Building the Kantorovich potential of four electrons on 9 sites of a kagome lattice

A finite lattice model has four electrons, at most two per site. Along two unit vectors at 60°, the sites are A (2,0), B (2,1), C (0,2), D (2,2), E (3,2), F (0,3), G (2,3), H (1,4), J (2,4):

    A
     B
  C   D E
   F   G
      H J

The Coulomb pair energy 36/r is rounded to w = 36, 21, 18, 14, 12, 10, 10, 9 at squared distances r² = 1, 3, 4, 7, 9, 12, 13, 16. A pair on one site has w = 50. The mean occupations are ρ = A 0.2, B 0.5, C 0.3, D 0.7, E 0.5, F 0.5, G 0.6, H 0.4, J 0.3. A plan is a mixture of configurations (lists of occupied sites) with these means, and V is the least mean repulsion of any plan. No quantum state with these occupations has less.

The pair energies are
   A  B  C  D  E  F  G  H  J
A 50 36 18 18 14 14 12 10  9
B    50 21 36 21 18 18 14 12
C       50 18 12 36 14 14 10
D          50 36 21 36 21 18
E             50 14 36 18 21
F                50 18 21 14
G                   50 36 36
H                      50 36
J                         50

Given any potential u on the sites, call a configuration's repulsion minus its sum of u its net energy. If c is the lowest of the 414 net energies, averaging gives V ≥ c + Σ u_i ρ_i. Start from the Hartree potential Σ_j w_ij ρ_j, rounded: u = A 74, B 103, C 83, D 126, E 109, F 93, G 123, H 100, J 92. The lowest is BEFG, with c = 125 − 103 − 109 − 93 − 123 = −303, so V ≥ −303 + 421.8 = 118.8.

If every lowest configuration has at most k electrons in a set S, but ρ(S) > k, raising u on S by δ gains δ(ρ(S) − k), until a fuller configuration ties. Each step scans many sets for an S with a large gain. It lists the configurations that are lowest, then one that ties with them soonest and its present net energy. A site written twice counts double, and is raised by 2δ.
1. S = ABDHJ has ρ = 2.1 but gets 1 from BEFG. BDFJ has 3 there, at 119 − 103 − 126 − 93 − 92 = −295, so δ = 8/2 = 4. Now u = (78, 107, 83, 130, 109, 93, 123, 104, 96), c = −307, V ≥ 123.2.
2. S = ABDEGHJ has ρ = 3.2 but gets 3 from BDFJ, BEFG, BEFH, CDDJ, CDEH, DDFJ. ADDH has 4 there, at 138 − 78 − 130 − 130 − 104 = −304, so δ = 3. Now u = (81, 110, 83, 133, 112, 93, 126, 107, 99), c = −316, V ≥ 123.8.
3. S = GHJ has ρ = 1.3 but gets 1 from ADDH, ADEH, BDEH, BDFJ, BEFG, BEFH, CDDJ, CDEH, DDFJ. BDGH has 2 there, at 161 − 110 − 133 − 126 − 107 = −315, so δ = 1. Now u = (81, 110, 83, 133, 112, 93, 127, 108, 100), c = −317, V ≥ 124.1.
4. S = EGHJJ has ρ = 2.1 but gets at most 2 from ADDH, ADEH, BDEH, BDFJ, BDGH, BEFG, BEFH, BFGG, CDDJ, CDEH, DDFJ. BEFJ has 3 there, at 100 − 110 − 112 − 93 − 100 = −315, so δ = 2. Now u = (81, 110, 83, 133, 114, 93, 129, 110, 104), c = −321, V ≥ 124.3.

The lowest configurations can now be mixed into ρ, and such a plan attains the bound:
probability | configuration | repulsion | sum of u
0.3 | BFGG | 18 + 18 + 18 + 18 + 18 + 50 = 140 | 461
0.2 | ADEH | 18 + 14 + 10 + 36 + 21 + 18 = 117 | 438
0.2 | CDDJ | 18 + 18 + 10 + 50 + 18 + 18 = 132 | 453
0.1 | BEFH | 21 + 18 + 14 + 14 + 18 + 21 = 106 | 427
0.1 | BEFJ | 21 + 18 + 12 + 14 + 21 + 14 = 100 | 421
0.1 | CDEH | 18 + 12 + 14 + 36 + 21 + 18 = 119 | 440
Hence V = 0.3·140 + 0.2·117 + 0.2·132 + 0.1·106 + 0.1·100 + 0.1·119 = 124.3, which is 86.48 below the mean field, ½Σ_ij w_ij ρ_i ρ_j = 210.78. Relative to that 86.48, the gap was 6.4% initially, 1.3% after step 1, 0.58% after step 2 and 0.23% after step 3.